Grand potential of free fermions on the trillium lattice at T = 1

The infinite trillium lattice has sites A, B, C and D in each cell (r₁,r₂,r₃). The bonds are A–B, A–B(0,1,0), A–C, A–C(0,0,−1), A–D(0,1,−1), A–D(1,1,−1), B–C, B–C(−1,0,0), B–D, B–D(0,0,−1), C–D(1,0,0), C–D(1,1,0) and their translates, where a bare letter means cell 0. Spinless fermions hop with the one-particle matrix h, whose elements are −1 on every bond, at zero chemical potential. With Boltzmann's constant 1, bound W = −T ln 2 − Ω, where Ω is the grand potential per site.

Bounds are rounded outwards (lower ones down, upper ones up), and the gaps between them come from the printed numbers.

Over h's eigenvalues ε, Ω = ⟨ε⟩/2 − T⟨ln 2cosh(ε/2T)⟩. So W is the mean of g(x) = ln cosh((1/2)√x) over the spectrum of x = h². As a sum of T ln(1 + x/ν²) over Matsubara frequencies ν, g has derivatives of alternating sign. The largest absolute row sum of h is 6, so x ≤ 36.

Summing the squares in a row of hᵏ gives the diagonal of h²ᵏ.
h²: 6×1² = 6; h⁴: 6² + 30×1² = 66; h⁶: 6×11² + 6² + 12×4² + 6×3² + 24×2² + 30×1² = 1134; h⁸: 66² + 6×30² + 18×24² + 6×21² + 24×8² + 6×6² + 12×5² + 12×4² + 20×3² + 36×2² + 24×1² = 25362.

For k = 0, 1, …, the moments mₖ = ⟨xᵏ⟩ begin 1, 6, 66, 1134, 25362, 648816, 17837766, 512536086. The means of (36 − x)xᵏ begin 30, 150, 1242, 15462, 264216, 5519610.

A Gauss, Radau or Lobatto rule replaces the spectrum by a few weighted nodes with the same moments up to order K, fixing none, one or both ends of x's range as nodes. The others are the roots of a polynomial that is orthogonal under the weight which vanishes at those ends. The rule integrates a Hermite interpolant of g, whose remainder has one sign, so rules with a node at 0 give lower bounds and the others upper bounds.
K = 1: Lobatto gives (5/6) g(0) + (1/6) g(36), so W ≥ 0.384.
   Gauss gives g(6), so W ≤ 0.615.
K = 2: Radau gives (5/11) g(0) + (6/11) g(11), so W ≥ 0.545.
   Radau gives (30/31) g(5) + (1/31) g(36) ≈ 0.5094 + 0.0745, so W ≤ 0.584.
K = 3: Lobatto gives (205/621) g(0) + 0.65353 g(207/25) + (34/2079) g(36) ≈ 0 + 0.5231 + 0.0378, so W ≥ 0.560.
   Gauss, from the roots of 5x² − 123x + 408, gives 0.8773 g(3.952) + 0.1227 g(20.65) ≈ 0.377 + 0.195, so W ≤ 0.572.
K = 4: Radau, from the roots of 17x² − 537x + 2694, gives (99/449) g(0) + 0.72061 g(6.2556) + 0.058904 g(25.333) ≈ 0 + 0.45846 + 0.10779, so W ≥ 0.5662.
   Radau, from the roots of 205x² − 3855x + 10788, gives 0.79927 g(3.4207) + 0.192102 g(15.3842) + (99/11474) g(36) ≈ 0.30189 + 0.24735 + 0.01993, so W ≤ 0.5692.
K = 5: Lobatto, from the roots of 21576x² − 567461x + 2474523, gives 0.1786 g(0) + 0.730385 g(5.51869) + 0.0858056 g(20.7819) + 0.0051676 g(36) ≈ 0 + 0.418225 + 0.137000 + 0.011934, so W ≥ 0.56715.
   Gauss, from the roots of 2376x³ − 97871x² + 937833x − 1861896, gives 0.647626 g(2.69234) + 0.317886 g(10.3340) + 0.034488 g(28.165) ≈ 0.197155 + 0.303124 + 0.067780, so W ≤ 0.56806.
K = 6: Radau, from the roots of 310316x³ − 15435372x² + 206288399x − 663592813, gives 0.1397 g(0) + 0.707020 g(4.73424) + 0.130503 g(15.1073) + 0.0227847 g(29.8993) ≈ 0 + 0.355128 + 0.165812 + 0.046596, so W ≥ 0.56753.
   Radau, from the roots of 2652322x³ − 93257142x² + 746097931x − 1236650735, gives 0.540625 g(2.24954) + 0.4061677 g(8.485646) + 0.049956 g(24.425) + 0.0032516 g(36) ≈ 0.139599 + 0.331533 + 0.089174 + 0.007509, so W ≤ 0.56782.

Gaps are relative to the last row's midpoint, W ≈ 0.568, and some odd K are skipped.
K | W ≥ | W ≤ | gap/W
6 | 0.56753 | 0.56782 | 0.051%
7 | 0.567630 | 0.567721 | 0.016%
8 | 0.567668 | 0.567697 | 0.0051%
10 | 0.5676805 | 0.5676838 | 0.00058%
12 | 0.56768187 | 0.56768224 | 6.5×10⁻⁵%
These rules and 14 exact moments took 0.6 s. The high-temperature series begins 3/4 − 11/32 + 63/160 − 23953/35840 ≈ 0.1317, with growing terms from the second on. Over a range of T, K = 8 gives:
T | W ≥ | W ≤
4 | 0.182477 | 0.182478
2 | 0.340845 | 0.340846
1 | 0.567668 | 0.567697
1/2 | 0.7939 | 0.7956
1/4 | 0.9439 | 0.9533

Now reverse the hopping's sign on the A–D(0,1,−1) bonds.
At A and D, h²: 6×1² = 6; h⁴: 6² + 30×1² = 66; h⁶: 6×11² + 2×4² + 23×2² + 36×1² = 886.
At B, h²: 6×1² = 6; h⁴: 6² + 30×1² = 66; h⁶: 6×11² + 2×4² + 2×3² + 27×2² + 34×1² = 918.
At C, h²: 6×1² = 6; h⁴: 6² + 30×1² = 66; h⁶: 6×11² + 6² + 2×4² + 4×3² + 18×2² + 32×1² = 934.
The moments become 1, 6, 66, 906, 14274, 249696, …, first differing at m₃. With the same K for both models, it takes K = 3 to prove that this raises Ω, by W ≤ 0.5607 against the old bound to more digits, W ≥ 0.5608.